A nuclear rotor with two frozen quasiparticles at spin 17: bounds from sums of squares

A rigid core with rotational constants a_k = 1, 6, 3 carries a fixed angular momentum j = (11/2, 0, 13/2). Its energy is Σ a_k (S_k − j_k)², less the constant 157. On the 35 states of S = 17, with [S_x, S_y] = iS_z,
H = S_x² + 6 S_y² + 3 S_z² − 11 S_x − 39 S_z.
Bound the lowest eigenvalue E.

Bounds are rounded outwards (lower ones down, upper ones up). Gaps and percentages come from the printed numbers, unless stated otherwise.

A coherent state along the unit vector n has ⟨S_x²⟩ = 280.5 n_x² + 8.5, so ⟨H⟩ = 280.5 n_x² + 1683 n_y² + 841.5 n_z² − 187 n_x − 663 n_z + 85. At n = (√0.75, 0, 0.5), E ≤ 12.31. At the unrounded minimum the curvatures of ⟨H⟩/S are 62.444 and 177.67, so harmonic fluctuations would lower its 12.291 by (√177.67 − √62.444)²/4, to 4.928 (uncertified). With m the projection on the unrounded best n, the states m = 16 and 15 lie 120 and 235 above m = 17, and |⟨17|H|15⟩| ≈ 41.3. Mixing m ≥ 15 gives E ≤ 5.205, m ≥ 13 gives E ≤ 4.511, m ≥ 9 gives E ≤ 4.407 and m ≥ 1 gives E ≤ 4.405.

Berezin–Lieb. H is an integral over coherent-state projectors, which resolve the identity, of a function found by S_x → 18 n_x and S_x² → 18·18.5 n_x² − 9. So E is at least that function's minimum on the sphere. The function is 333 n_x² + 1998 n_y² + 999 n_z² − 198 n_x − 702 n_z − 90. Adding −223.11 (n² − 1) and completing squares, E ≥ −90 + 223.11 − 99²/109.89 − 351²/775.89 ≥ −114.87.

Real squares. Adding −0.64 times the Casimir S_x² + S_y² + S_z² = 306 gives H − 195.84 = 0.36 S_x² + 5.36 S_y² + 2.36 S_z² − 11 S_x − 39 S_z. Completing each square, E ≥ 195.84 − 5.5²/0.36 − 19.5²/2.36 ≥ −49.32. Equality would need the sharp values S_x ≈ 15.3, S_y = 0 and S_z ≈ 8.26, against ΔS_y ΔS_z ≥ |⟨S_x⟩|/2 ≈ 7.65.

Complex squares are positive too, and bring in the commutators:
A = 0.261 S_x + 0.228 iS_y − 3.8085, A†A = 0.068121 S_x² + 0.051984 S_y² − 1.988037 S_x − 0.059508 S_z + 14.50467225,
B = 2.261 S_z − 3.383 iS_y − 19.386, B†B = 11.444689 S_y² + 5.112121 S_z² − 7.648963 S_x − 87.663492 S_z + 375.816996.
With −0.739 times the Casimir,
H − 226.134 = 0.261 S_x² + 5.261 S_y² + 2.261 S_z² − 11 S_x − 39 S_z = A†A/0.261 + B†B/2.261 + r S_y² − 3.8085²/0.261 − 19.386²/2.261,
where r = 5.261 − 0.228²/0.261 − 3.383²/2.261 ≈ 4.6×10⁻⁵ > 0. So E ≥ 226.134 − 3.8085²/0.261 − 19.386²/2.261 ≥ 4.343.

Diagonalization gives E ≤ 4.40403, which is about 7.89 below the best coherent state's 12.291. Gaps are shares of that 7.89. The ground state's unrounded moments give ⟨A†A/0.261⟩ ≈ 0.056, ⟨B†B/2.261⟩ ≈ 0.0039 and ⟨r S_y²⟩ ≈ 0.00022. The harmonic estimate is too high by 6.6%. The best sums of squares of polynomials of degree d in the spin give these bounds, beside the (uncertified) moments of their dual solutions. Each row has its own certificate, which isn't printed, so d = 1 can beat the rounded squares above.
d | operators | E ≥ | gap | ⟨S_x²⟩ | ⟨S_y²⟩ | ⟨S_z²⟩ | ⟨S_x⟩ | ⟨S_z⟩ | time
1 | 4 | 4.34364 | 0.77% | 216.70 | 4.88 | 84.42 | 14.59 | 8.57 | 30 ms
2 | 9 | 4.40396 | 0.00089% | 216.79 | 4.90 | 84.31 | 14.59 | 8.57 | 80 ms
exact | – | 4.40402 | – | 216.79 | 4.90 | 84.31 | 14.59 | 8.57 | –

For other spins, with the linear terms multiplied by S/17, the energy, that scale and each method's gap are below. The row S = 17 uses the figures above, and the others unrounded ones.
S | E ≤ | scale | Berezin–Lieb | real squares | d = 1 | d = 2
4 | 11.30 | 2.33 | 1297% | 514% | 72% | 0.38%
17/2 | 16.94 | 4.19 | 1460% | 633% | 1.2% | 0.019%
17 | 4.41 | 7.89 | 1512% | 681% | 0.77% | 0.00089%
34 | −110.93 | 15.4 | 1533% | 704% | 0.42% | ≤0.01%
68 | −702.42 | 30.3 | 1543% | 715% | 0.22% | ≤0.01%